Testing a local energy with a kink for a quadratic-plus-quartic potential on the line

(a) A particle on the line has H = −d²/dx² + V with V = x⁴/4 − x²/2 (ħ²/2m = 1). E₀ is its lowest energy. It is claimed that ξ = exp(2|x| − 149x²/100 + 49|x|³/300) has Hξ/ξ ≥ C = −51/50 for x ≠ 0, and hence that E₀ ≥ C. Check the argument and its conclusion.
(b) As in (a), with V = x⁴ − x²/2, ξ = exp(2|x| − 17x²/8 + |x|³/3) and C = 1/4.
(c) As in (a), with V = 9x⁴ − x²/2, ξ = exp(2|x| − 27x²/8 + 5|x|³/6) and C = 11/4.

Bounds are rounded outwards (lower ones down, upper ones up). Gaps and percentages come from the rounded numbers as printed.

(a) The ground state has no node, so work among even states. By symmetry all formulas are written for x > 0.

With W = −ξ′/ξ = −49x²/100 + 149x/50 − 2 and U = V + W′ − W²,
  W′ = 149/50 − 49x/50 and W² = 2401x⁴/10000 − 7301x³/2500 + 27101x²/2500 − 298x/25 + 4
  U = 99x⁴/10000 + 7301x³/2500 − 28351x²/2500 + 547x/50 − 51/50
  U + 51/50 = x(x − 2)²(99x/10000 + 63/200) + (529/200)x(x − 44/23)² ≥ 0
so the premise is right. But W jumps from 2 to −2 at the origin, which adds −4δ(x) to U. The argument proves only H + 4δ(x) ≥ −51/50.

For real W(x), integrating ‖ψ′ + Wψ‖² by parts gives H = A†A + U, with A = d/dx + W and U = V + W′ − W² (W(0) = 0 leaves no boundary term). As A†A ≥ 0, E₀ ≥ inf U, and a number lies under U if the difference can be written with no negative term. With W = ax², U = (1/4 − a²)x⁴ − x²/2 + 2ax, and inf U is largest near a = 0.479. For W = x²/3,
  W′ = 2x/3 and W² = x⁴/9
  U = 5x⁴/36 − x²/2 + 2x/3
  U = x(x − 3/2)²(5x/36 + 8/27) + 13x³/108 + 11x²/144 ≥ 0
so E₀ ≥ 0. That exceeds C, so the conclusion happens to be true.

Upper bound. The mean energy of any trial state is at least E₀. The state ψ = e^(−ax²/2) has ⟨xⁿ⁺²⟩/⟨xⁿ⟩ = (n + 1)/(2a), and kinetic energy a/2. So ⟨H⟩ = a/2 + 3/(16a²) − 1/(4a), which has a minimum near a = 0.728, and a = 2/3 gives E₀ ≤ 1/3 + 27/64 − 3/8 = 73/192 < 0.381.

A more flexible state does better. Take ψ = (1 + x²/2)φ with φ = e^(−5x²/8), so that ψ′/φ = −5x³/8 − x/4. Averaging over the normalized φ², ⟨xⁿ⁺²⟩/⟨xⁿ⟩ = 2(n + 1)/5, so ⟨x²⟩ = 2/5, ⟨x⁴⟩ = 12/25, ⟨x⁶⟩ = 24/25 and ⟨x⁸⟩ = 336/125. Then
  norm = ⟨x⁴/4 + x² + 1⟩ = 3/25 + 2/5 + 1 = 38/25
  kinetic = ⟨25x⁶/64 + 5x⁴/16 + x²/16⟩ = 3/8 + 3/20 + 1/40 = 11/20
  potential = ⟨x⁸/16 + x⁶/8 − x⁴/4 − x²/2⟩ = 21/125 + 3/25 − 3/25 − 1/5 = −4/125
and E₀ ≤ (11/20 − 4/125)/(38/25) = 259/760 < 0.341.

So 0.000 ≤ E₀ ≤ 0.341, a gap of 58% of the zero-point energy (0.588). Numerically (uncertified) E₀ ≈ 0.3380. On the same scale the lower bound misses it by 57%, and the upper bounds 0.381 and 0.341 by 7.3% and 0.51%. C = −1.02 lies below the numerical E₀ by 231% of that scale.

(b) With W = −ξ′/ξ = −x² + 17x/4 − 2 and U = V + W′ − W²,
  W′ = 17/4 − 2x and W² = x⁴ − 17x³/2 + 353x²/16 − 17x + 4
  U = 17x³/2 − 361x²/16 + 15x + 1/4
  U − 1/4 = 17x³/2 − 361x²/16 + 15x = (17/2)x(x − 361/272)² + 239x/8704 ≥ 0
so the premise is right. But W jumps from 2 to −2 at the origin, which adds −4δ(x) to U. The argument proves only H + 4δ(x) ≥ 1/4.

With W = ax, U = x⁴ − (a² + 1/2)x² + a, and inf U is largest near a = 0.835. For W = x,
  W′ = 1 and W² = x²
  U = x⁴ − 3x²/2 + 1
  U − 7/16 = x⁴ − 3x²/2 + 9/16 = (x² − 3/4)² ≥ 0
so E₀ ≥ 7/16 > 0.437. That exceeds C, so the conclusion happens to be true.

Upper bound. The state ψ = e^(−ax²/2) has ⟨xⁿ⁺²⟩/⟨xⁿ⟩ = (n + 1)/(2a), and kinetic energy a/2. So ⟨H⟩ = a/2 + 3/(4a²) − 1/(4a), which has a minimum near a = 1.33, and a = 4/3 gives E₀ ≤ 2/3 + 27/64 − 3/16 = 173/192 < 0.902.

A more flexible state does better. Take ψ = (1 + x²/2)φ with φ = e^(−x²), so that ψ′/φ = −x³ − x. Averaging over the normalized φ², ⟨xⁿ⁺²⟩/⟨xⁿ⟩ = (n + 1)/4, so ⟨x²⟩ = 1/4, ⟨x⁴⟩ = 3/16, ⟨x⁶⟩ = 15/64 and ⟨x⁸⟩ = 105/256. Then
  norm = ⟨x⁴/4 + x² + 1⟩ = 3/64 + 1/4 + 1 = 83/64
  kinetic = ⟨x⁶ + 2x⁴ + x²⟩ = 15/64 + 3/8 + 1/4 = 55/64
  potential = ⟨x⁸/4 + 7x⁶/8 + x⁴/2 − x²/2⟩ = 105/1024 + 105/512 + 3/32 − 1/8 = 283/1024
and E₀ ≤ (55/64 + 283/1024)/(83/64) = 1163/1328 < 0.876.

So 0.437 ≤ E₀ ≤ 0.876, a gap of 47% of the zero-point energy (0.933). Numerically (uncertified) E₀ ≈ 0.8700. On the same scale the lower bound misses it by 46%, and the upper bounds 0.902 and 0.876 by 3.4% and 0.64%. C = 0.25 lies below the numerical E₀ by 66% of that scale.

(c) With W = −ξ′/ξ = −5x²/2 + 27x/4 − 2 and U = V + W′ − W²,
  W′ = 27/4 − 5x and W² = 25x⁴/4 − 135x³/4 + 889x²/16 − 27x + 4
  U = 11x⁴/4 + 135x³/4 − 897x²/16 + 22x + 11/4
  U − 11/4 = 11x⁴/4 + 135x³/4 − 897x²/16 + 22x = x(x − 2/3)²(11x/4 + 46147/7296) + (75615/2432)x(x − 502/639)² ≥ 0
so the premise is right. But W jumps from 2 to −2 at the origin, which adds −4δ(x) to U. The argument proves only H + 4δ(x) ≥ 11/4.

The state ψ = e^(−ax²/2) has ⟨xⁿ⁺²⟩/⟨xⁿ⟩ = (n + 1)/(2a), and kinetic energy a/2. So ⟨H⟩ = a/2 + 27/(4a²) − 1/(4a), which has a minimum near a = 2.94, and a = 3 gives E₀ ≤ 3/2 + 3/4 − 1/12 = 13/6 < 2.17. That is less than C, so the conclusion is false.

A valid lower bound. With W = bx² + ax, U = (9 − b²)x⁴ − 2abx³ − (a² + 1/2)x² + 2bx + a, and inf U is largest near a = 1.87 and b = 1.10. For W = 4x²/3 + 11x/6,
  W′ = 8x/3 + 11/6 and W² = 16x⁴/9 + 44x³/9 + 121x²/36
  U = 65x⁴/9 − 44x³/9 − 139x²/36 + 8x/3 + 11/6
  U − 11/6 = 65x⁴/9 − 44x³/9 − 139x²/36 + 8x/3 = (65/9)x²(x − 2/3)² + (128/27)x(x − 3/4)² + 13x²/324 ≥ 0
so E₀ ≥ 11/6 > 1.83.

So 1.83 ≤ E₀ ≤ 2.17, a gap of 16% of the zero-point energy (2.12). Numerically (uncertified) E₀ ≈ 2.118. On the same scale the lower bound misses it by 14%, and the upper by 2.5%. C = 2.75 lies above the numerical E₀ by 30% of that scale.